A Delsarte–Yudin test of the cross-polytope in 10 dimensions as a ground state of −ln r on S⁹

N = 20 classical particles lie on the unit sphere in ℝ¹⁰, and r is the chord between two. The energy E sums −ln r over all 190 pairs, and E₀ is its minimum. The candidate is the vectors in ℝ¹⁰ with 1 entry ±1 and any others 0, normalized.

Bounds are rounded outwards (lower ones down, upper ones up).

A vector that shares j nonzero positions with a given one, i of them with the opposite sign, can be chosen in C(1, j) C(j, i) C(9, 1 − j) 2^(1 − j) ways, and the inner product is j − 2i.

With t = x·y = 1 − r²/2, a pair has f(t) = −½ ln(2 − 2t). The zonal polynomials of S⁹ are P₁ = t, P₂ = (10t² − 1)/9, P₃ = (4t³ − t)/3, P₄ = (56t⁴ − 24t² + 1)/33, … Decimals are calculated from unrounded values, and then rounded.
t | partners n | f | P₂ | P₃ | P₄
−1 | 1 | −0.69314718 | 1 | −1 | 1
0 | 18 | −0.34657359 | −1/9 | 0 | 1/33
So E/N = ½ Σ n f = −3.4657359. The candidate's structure factors S_k = 1 + Σ n P_k are S₁ = 0, S₂ = 0, S₃ = 0, S₄ = 28/11, so it's a 3-design. Any configuration's S_k are sums of squares, and for h = Σ c_k P_k,
2E/N = 20c₀ − h(1) + Σ n (f − h) + Σ_(k≥1) c_k S_k.
A bound needs h ≤ f and c₁, c₂, … ≥ 0.

Equality needs h to touch f at each of the candidate's values of t, tangentially except at −1. That takes degree 2, which the design's strength covers. The divided differences of f at −1, 0, 0 are
order 0: −0.69314718, −0.34657359, −0.34657359
order 1: 0.34657359, 0.5
order 2: 0.15342641
Newton's products expand as
t + 1 = 1 + P₁
(t + 1)t = 1/10 + P₁ + (9/10) P₂
So h = −0.33123095 + 0.5 P₁ + 0.13808377 P₂. The slack f − h = (t + 1)t² f⁽³⁾(ξ)/6 is nonnegative, like every derivative of f.

Hence E₀/N ≥ (20c₀ − h(1))/2 ≈ (20 × (−0.33123095) − 0.30685282)/2. Both slack sums vanish exactly on the candidate, so it is a ground state, and −3.465736 ≤ E₀/N ≤ −3.465735. Newton's products have no negative coefficient on P₁, P₂, …, so the proof works for every f with nonnegative derivatives: the candidate is universally optimal in Cohn and Kumar's sense.

Lower degrees give −3.537 (degree 1, contacts at −0.053).